Glauber dynamics of the Blume–Capel model on the two-leg ladder

Every site of the two-leg ladder (each site has 2 leg bonds and 1 rung bond) has a spin +, 0 or −. A configuration's weight has a factor 3/5 per leg bond that is ++ or −− (its inverse if +−), 5/4 per rung bond that is ++ or −− (its inverse if +−) and 1/2 per nonzero spin. At rate 1 each site is redrawn given the rest. Bound the generator's least nonzero decay rate Δ, for all large periodic systems whose length is a multiple of 6 cells.

All bounds and ranges are rounded outwards (lower limits down, upper ones up). The percentage width comes from the printed bounds.

Dobrushin's bound. A one-site difference between two coupled copies heals at rate 1. It spreads to a neighbour no faster than its influence, the total variation by which it changes that neighbour's law. So Δ ≥ 1 − Σ influence. Throughout, outside neighbours are treated as independent, even if shared or adjacent, which only adds cases. A site's law, as one neighbour (the partner) changes, with one row for each value of its odds, up to symmetry:
other neighbours | odds +:0:− without the partner | odds if the partner is +, 0, − | influence (decimals rounded up)
leg bond:
leg 0, rung 0 | 1:2:1 | 9:30:25, 1:2:1, 25:30:9 | 1/4
leg 0, rung + | 25:40:16 | 9:24:16, 25:40:16, 625:600:144 | 0.2729
leg +, rung − | 144:600:625 | 1296:9000:15625, 144:600:625, 16:40:25 | 0.2942
leg +, rung 0 | 9:30:25 | 81:450:625, 9:30:25, 1:2:1 | 84/289
leg +, rung + | 9:24:16 | 81:360:400, 9:24:16, 25:40:16 | 0.2781
rung bond:
leg +− | 1:2:1 | 25:40:16, 1:2:1, 16:40:25 | 1/9
leg +0 | 9:30:25 | 9:24:16, 9:30:25, 144:600:625 | 0.1301
leg ++ | 81:450:625 | 81:360:400, 81:450:625, 1296:9000:15625 | 0.1272
With the largest influences rounded up, 1 − (2·0.2942 + 1·0.1301) gives Δ ≥ 0.2815.

Pairs. Minus the generator is a sum H of projectors hₓ = 1 − (conditional average over site x), which commute unless adjacent, so H² ≥ H + Σ{h,h′} over bonds. Also {h,h′} ≥ −c(h + h′), with c the two sites' maximal correlation given the rest. The largest distinct values:
bond | their odds without each other | joint weights | c²
leg | 9:24:16, 1:2:1 | [[81,270,225], [360,720,360], [400,480,144]] | 0.0613
leg | 25:40:16, 25:40:16 | [[5625,15000,10000], [15000,24000,9600], [10000,9600,2304]] | 0.0614
leg | 25:40:16, 1:2:1 | [[225,750,625], [600,1200,600], [400,480,144]] | 0.0618
leg | 1:2:1, 1:2:1 | [[9,30,25], [30,60,30], [25,30,9]] | 1/16
rung | 9:30:25, 9:30:25 | [[81,216,144], [216,720,600], [144,600,625]] | 0.0107
rung | 9:30:25, 1:2:1 | [[225,360,144], [600,1200,600], [400,1000,625]] | 0.0116
rung | 9:30:25, 25:30:9 | [[5625,5400,1296], [15000,18000,5400], [10000,15000,5625]] | 0.0110
rung | 1:2:1, 1:2:1 | [[25,40,16], [40,80,40], [16,40,25]] | 1/81
So c ≤ 1/4 on leg bonds and 1/9 on rung bonds. Then 1 − (2·1/4 + 1·1/9) gives Δ ≥ 7/18.

Clusters. A semidefinite program shares the products in H² among the bonds and the connected sets of k sites, so that each set's Σb{h,h′} + Σah is ≥ 0 for every boundary. Then Δ ≥ 1 − Σa, summed over the sets that contain a site.
k | shapes | boundary cases | Δ ≥ (each a constant) | Δ ≥ (each a depends on the neighbours) | unknowns in the latter | seconds
2 | 2 | 60 | 0.388 | 0.407 | 42 | 0.09
3 | 2 | 330 | 0.398 | 0.4120 | 161 | 4
Without the positive products of non-neighbours, k = 3 gives 0.4113.

Upper bound. Δ ≤ ⟨H²⟩/⟨H⟩ for any test function. Take Σεₓuₓ, with u = 1, 0, −1 on +, 0, − and ε changing sign across leg bonds only. With dₓ = hₓuₓ, the ratio is 1 + 2Σ_bonds Re(ε*ε′)⟨dd′⟩/Σ_sites |ε|²⟨d²⟩. Each average lies between its extremes over all boundary conditions of a surrounding patch:
patch | ⟨d²⟩ | ⟨dd′⟩ leg | ⟨dd′⟩ rung | Δ ≤
6 sites (0.02 s) | 0.454 to 0.466 | 0.107 to 0.112 | −0.0487 to −0.0463 | 0.442
10 sites (0.05 s) | 0.4616 to 0.4626 | 0.1104 to 0.1109 | −0.048 to −0.0477 | 0.4196
12 sites (0.2 s) | 0.462 to 0.4624 | 0.1106 to 0.1108 | −0.0479 to −0.04784 | 0.4182
Per cell, the last is 1 + (−4·0.1106 − 2·0.04784)/(2·0.4624). So 0.4120 ≤ Δ ≤ 0.4182, a width of 1.5% of the upper bound.